A moment hierarchy for spins 5/2 on a triakis tetrahedron

All 8 sites have spin s = 5/2. H = Σ J Sᵢ·Sⱼ over 18 bonds:
J = 2 on 1–2, 1–4, 1–7, 2–3, 2–8, 3–4, 3–6, 4–5, 5–6, 5–7, 6–8, 7–8
J = 1 on 2–4, 2–6, 2–7, 4–6, 4–7, 6–7
It has 1,679,616 states and 24 site symmetries. Enclose its ground-state energy E₀.

Bounds are rounded outwards (lower ones down, upper ones up). Gaps and percentages come from the printed bounds.

Luttinger–Tisza. As a matrix, J + diag(μ) ⪰ 0 for μ = 6 on {1,3,5,8} and 3 on {2,4,6,7}. Then H + ½Σ μSᵢ² is a sum of squares, and E₀ ≥ −½Σ μ s(s+1) = −½(4×6×8.75 + 4×3×8.75) ≥ −157.50. With s² instead, unentangled states have ⟨H⟩ ≥ −112.50.

Or split H into solvable pieces and their symmetry images, and add up the minima. S(A) sums the spins on the sites A:
  S₁·S(2,4,7) ≥ −(5/2)×(15/2 + 1) = −21.25; likewise S₃·S(2,4,6), S₅·S(4,6,7) and S₈·S(2,6,7)
  0.25 S(1,2,4)² ≥ 0.25×(1/2)×(3/2) = 0.1875 [12 images]
Pairs in several pieces get their full J: 1 + 2×0.5 = 2 on 1–2; 2×0.5 = 1 on 2–4 (and pairs equivalent by symmetry). Subtract the squares' s(s+1) terms, 9×8.75 = 78.75. So E₀ ≥ −4×21.25 + 12×0.1875 − 78.75 = −161.5. Luttinger–Tisza's optimum would make S₁·S(2,4,7) ≈ −26.2, below its minimum.

From above, couple spins of sizes a and b to c (a ⊗ b → c), step by step. In a coupled state Sᵢ acts as gᵢS(A) (projection theorem), with g = 1 at first. Joining A to B adds the energy K times the product S(A)·S(B), where K = Σ J gᵢgⱼ over the bonds between them:
  Align S(1,3,8) to 15/2: g = 1/3.
  Align S(4,6,7) to 15/2: g = 1/3, inner bonds 3×1×6.25 = 18.75.
  S(4,6,7) with S₅, 15/2 ⊗ 5/2 → 5: product (30 − 63.75 − 8.75)/2 = −21.25, K = 3×2×(1/3) = 2, energy −42.5; g scales by (63.75 − 21.25)/30 = 17/12 and −5/12.
  S(1,3,8) with S(4,5,6,7), 15/2 ⊗ 5 → 5/2: product (8.75 − 63.75 − 30)/2 = −42.5, K = 6×2×(1/3)×(17/36) = 17/9, energy −1445/18; g scales by (63.75 − 42.5)/8.75 = 17/7 and −10/7.
  S(1,3…8) with S₂, 5/2 ⊗ 5/2 → 0: product (0 − 8.75 − 8.75)/2 = −8.75, K = 3×2×(17/21) + 3×1×(−85/126) = 17/6, energy −595/24.
So E₀ ≤ 18.75 − 42.5 − 1445/18 − 595/24 = −9275/72, with S = 0.

Matrix-product states of spin 0 keeping 10, 30, 100 and 145 multiplets (0.8 s) certify E₀ ≤ −131.08, −131.5599, −131.5680 and −131.5680. From below, minimize ⟨H⟩ over moments that obey ⟨O†O⟩ ≥ 0 for O in a growing span of operators, and two commutator conditions that any ground state meets. Quadratics are Sᵢ·Sⱼ, Sᵢ×Sⱼ and the symmetric traceless tensors SᵢᵃSⱼᵇ (also with i = j). Gaps are relative to the best trial energy, −131.5680:
  the identity and the 8 spins, which is Luttinger–Tisza with the best μ (4 moments, <0.1 s): E₀ ≥ −157.50, gap 20%
  + quadratics on the 18 bonds (29 moments, <0.1 s): E₀ ≥ −131.83, gap 0.20%
  + quadratics on all 28 pairs (36 moments, <0.1 s): E₀ ≥ −131.81, gap 0.18%
  + ⟨[H, Sᵢ·Sⱼ×Sₖ]⟩ = 0 (36 moments, <0.1 s): no gain at this precision
  + ⟨[O†, [H, O]]⟩ ≥ 0 (36 moments, 0.2 s): E₀ ≥ −131.69, gap 0.093%
  + Sᵢ(Sⱼ·Sₖ) and Sᵢ·Sⱼ×Sₖ on connected sites (211 moments, 0.6 s): E₀ ≥ −131.5694, gap 0.0011%
So −16.44618 ≤ E₀/8 ≤ −16.44600. Entanglement gains at least −112.5 + 131.568 = 19.068, and the enclosure's width, 0.0014, is 0.0073% of that.

The quadratics gain 25.69 in reaching −131.81. That bound falls to −133.58 (7% of the gain lost) without Sᵢ·Sⱼ, falls to −149.68 (70% of the gain lost) without Sᵢ×Sⱼ and barely changes without the tensors.

Uncertified mean ⟨Sᵢ·Sⱼ⟩ in the last relaxation (trial state in brackets):
  distance 1: −6.96 (−6.96) on 12 pairs like 1–2, 5.91 (5.91) on 6 pairs like 2–4
  distance 2: 5.91 (5.91) on 6 pairs like 1–3, −5.59 (−5.59) on 4 pairs like 1–6
The pieces' gap of 23% arises as the trial state's unrounded correlations give S₁·S(2,4,7) ≈ −20.88 against −21.25 and 0.25 S(1,2,4)² ≈ 2.6 against 0.1875.

With ⟨H⟩ at most the trial energy, quadratics and commutators certify that in any ground state ⟨Sᵢ·Sⱼ⟩, averaged over the 6 pairs like 2–4, is in [5.82, 5.92], out of [−8.75, 6.25]. Likewise S(S+1) ≤ 0.2, so the total spin is 0.